A bound from hypervirial identities for a sextic potential in three dimensions

(a) A particle in three dimensions has H = −∇² + V with V = 2r⁶ (ħ²/2m = 1). E₀ is its lowest energy with angular momentum ℓ = 1. Bound E₀ from below using only the relations between the moments of an eigenstate.
(b) As in (a), with ℓ = 2.
(c) As in (a), with ℓ = 3.

Bounds are rounded outwards (lower ones down, upper ones up). Gaps and percentages come from the rounded numbers as printed.

(a) Writing ψ = rYf(r), with Y a spherical harmonic, makes f a radial function in 5 dimensions, with ∇²f = f″ + 4f′/r and weight r⁴.

In an eigenstate the commutator of H with rⁿ⁺¹ d/dr averages to zero. Eliminating f′² by the equation of motion leaves E⟨rⁿ⟩ = ⟨rⁿV + rⁿ⁺¹V′/(2n + 2)⟩ − (n(n − 3)(n + 3)/(4(n + 1)))⟨rⁿ⁻²⟩. A combination of these reads E⟨w⟩ = ⟨wU⟩, and if its weight w(r) is positive then E ≥ inf U.

Here
  n = 2: E⟨r²⟩ = ⟨4r⁸ + 5/6⟩
The weight w = r² gives wU = 4r⁸ + 5/6, and
  r²(U − 2) = 4r⁸ − 2r² + 5/6 = (r² − 1/2)²(4r⁴ + 4r² + 3) + 1/12 ≥ 0
so E₀ ≥ 2.

Add
  n = 4: E⟨r⁴⟩ = ⟨16r¹⁰/5 − 7r²/5⟩
  n = 6: E⟨r⁶⟩ = ⟨20r¹²/7 − 81r⁴/14⟩
The weight w = r⁶ − 3r⁴ + 5r²/2 = r²(r² − 3/2)² + r²/4 gives wU = 20r¹²/7 − 48r¹⁰/5 + 10r⁸ − 81r⁴/14 + 21r²/5 + 25/12, and
  r²(2r⁴ − 6r² + 5)(U − 24/5) = 40r¹²/7 − 96r¹⁰/5 + 20r⁸ − 48r⁶/5 + 603r⁴/35 − 78r²/5 + 25/6 = (r² − 1/2)²[(r² − 3/2)²(40r⁴/7 + 128r²/35 + 16/5) + 8r²/35 + 249/35] + (1/2)(r² − 1)² + 37/420 ≥ 0
so E₀ ≥ 24/5 = 4.8.

Upper bound. The mean energy of any trial state is at least E₀. The state f = e^(−ar²/2) has ⟨rⁿ⁺²⟩/⟨rⁿ⟩ = (n + 5)/(2a), and kinetic energy 5a/2. So ⟨H⟩ = 5a/2 + 315/(4a³), which has a minimum near a = 3.12, and a = 3 gives E₀ ≤ 15/2 + 35/12 = 125/12 < 10.42.

A more flexible state does better. Take f = (1 + 9r²/4)φ with φ = e^(−9r²/4), so that f′/φ = −81r³/8. Averaging over the normalized φ², ⟨rⁿ⁺²⟩/⟨rⁿ⟩ = (n + 5)/9, so ⟨r²⟩ = 5/9, ⟨r⁴⟩ = 35/81, ⟨r⁶⟩ = 35/81, ⟨r⁸⟩ = 385/729 and ⟨r¹⁰⟩ = 5005/6561. Then
  norm = ⟨81r⁴/16 + 9r²/2 + 1⟩ = 35/16 + 5/2 + 1 = 91/16
  kinetic = ⟨6561r⁶/64⟩ = 2835/64
  potential = ⟨81r¹⁰/8 + 9r⁸ + 2r⁶⟩ = 5005/648 + 385/81 + 70/81 = 8645/648
and E₀ ≤ (2835/64 + 8645/648)/(91/16) = 42685/4212 < 10.14.

So 4.80 ≤ E₀ ≤ 10.14, a gap of 53% of the height above the bottom of the well. Numerically (uncertified) E₀ ≈ 10.067. On the same scale the lower bounds 2.00 and 4.80 miss it by 80% and 52%, and the upper bounds 10.42 and 10.14 by 3.5% and 0.73%.

(b) Writing ψ = r²Yf(r), with Y a spherical harmonic, makes f a radial function in 7 dimensions, with ∇²f = f″ + 6f′/r and weight r⁶.

Eliminating f′² by the equation of motion leaves E⟨rⁿ⟩ = ⟨rⁿV + rⁿ⁺¹V′/(2n + 2)⟩ − (n(n − 5)(n + 5)/(4(n + 1)))⟨rⁿ⁻²⟩.

Here
  n = 2: E⟨r²⟩ = ⟨4r⁸ + 7/2⟩
The weight w = r² gives wU = 4r⁸ + 7/2, and
  r²(U − 25/4) = 4r⁸ − 25r²/4 + 7/2 = (r² − 3/4)²(4r⁴ + 6r² + 23/4) + (r² − 1/2)² + 1/64 ≥ 0
so E₀ ≥ 25/4 = 6.25.

Upper bound. The state f = e^(−ar²/2) has ⟨rⁿ⁺²⟩/⟨rⁿ⟩ = (n + 7)/(2a), and kinetic energy 7a/2. So ⟨H⟩ = 7a/2 + 693/(4a³), which has a minimum near a = 3.49, and a = 7/2 gives E₀ ≤ 49/4 + 198/49 = 3193/196 < 16.30.

A more flexible state does better. Take f = (1 + 2r²)φ with φ = e^(−9r²/4), so that f′/φ = −9r³ − r/2. Averaging over the normalized φ², ⟨rⁿ⁺²⟩/⟨rⁿ⟩ = (n + 7)/9, so ⟨r²⟩ = 7/9, ⟨r⁴⟩ = 7/9, ⟨r⁶⟩ = 77/81, ⟨r⁸⟩ = 1001/729 and ⟨r¹⁰⟩ = 5005/2187. Then
  norm = ⟨4r⁴ + 4r² + 1⟩ = 28/9 + 28/9 + 1 = 65/9
  kinetic = ⟨81r⁶ + 9r⁴ + r²/4⟩ = 77 + 7 + 7/36 = 3031/36
  potential = ⟨8r¹⁰ + 8r⁸ + 2r⁶⟩ = 40040/2187 + 8008/729 + 154/81 = 68222/2187
and E₀ ≤ (3031/36 + 68222/2187)/(65/9) < 15.98.

So 6.25 ≤ E₀ ≤ 15.98, a gap of 61% of the height above the bottom of the well. Numerically (uncertified) E₀ ≈ 15.881. On the same scale the lower bound misses it by 61%, and the upper bounds 16.30 and 15.98 by 2.6% and 0.62%.

(c) Writing ψ = r³Yf(r), with Y a spherical harmonic, makes f a radial function in 9 dimensions, with ∇²f = f″ + 8f′/r and weight r⁸.

Eliminating f′² by the equation of motion leaves E⟨rⁿ⟩ = ⟨rⁿV + rⁿ⁺¹V′/(2n + 2)⟩ − (n(n − 7)(n + 7)/(4(n + 1)))⟨rⁿ⁻²⟩.

Here
  n = 2: E⟨r²⟩ = ⟨4r⁸ + 15/2⟩
The weight w = r² gives wU = 4r⁸ + 15/2, and
  r²(U − 179/16) = 4r⁸ − 179r²/16 + 15/2 = 4(r⁴ − 3/4)² + 6(r² − 179/192)² + 215/6144 ≥ 0
so E₀ ≥ 179/16 > 11.18.

Upper bound. The state f = e^(−ar²/2) has ⟨rⁿ⁺²⟩/⟨rⁿ⟩ = (n + 9)/(2a), and kinetic energy 9a/2. So ⟨H⟩ = 9a/2 + 1287/(4a³), which has a minimum near a = 3.83, and a = 4 gives E₀ ≤ 18 + 1287/256 = 5895/256 < 23.03.

A more flexible state does better. Take f = (1 + 10r²/3)φ with φ = e^(−5r²/2), so that f′/φ = 5r/3 − 50r³/3. Averaging over the normalized φ², ⟨rⁿ⁺²⟩/⟨rⁿ⟩ = (n + 9)/10, so ⟨r²⟩ = 9/10, ⟨r⁴⟩ = 99/100, ⟨r⁶⟩ = 1287/1000, ⟨r⁸⟩ = 3861/2000 and ⟨r¹⁰⟩ = 65637/20000. Then
  norm = ⟨100r⁴/9 + 20r²/3 + 1⟩ = 11 + 6 + 1 = 18
  kinetic = ⟨2500r⁶/9 − 500r⁴/9 + 25r²/9⟩ = 715/2 − 55 + 5/2 = 305
  potential = ⟨200r¹⁰/9 + 40r⁸/3 + 2r⁶⟩ = 7293/100 + 1287/50 + 1287/500 = 25311/250
and E₀ ≤ (305 + 25311/250)/18 = 101561/4500 < 22.57.

So 11.18 ≤ E₀ ≤ 22.57, a gap of 51% of the height above the bottom of the well. Numerically (uncertified) E₀ ≈ 22.479. On the same scale the lower bound misses it by 50%, and the upper bounds 23.03 and 22.57 by 2.5% and 0.40%.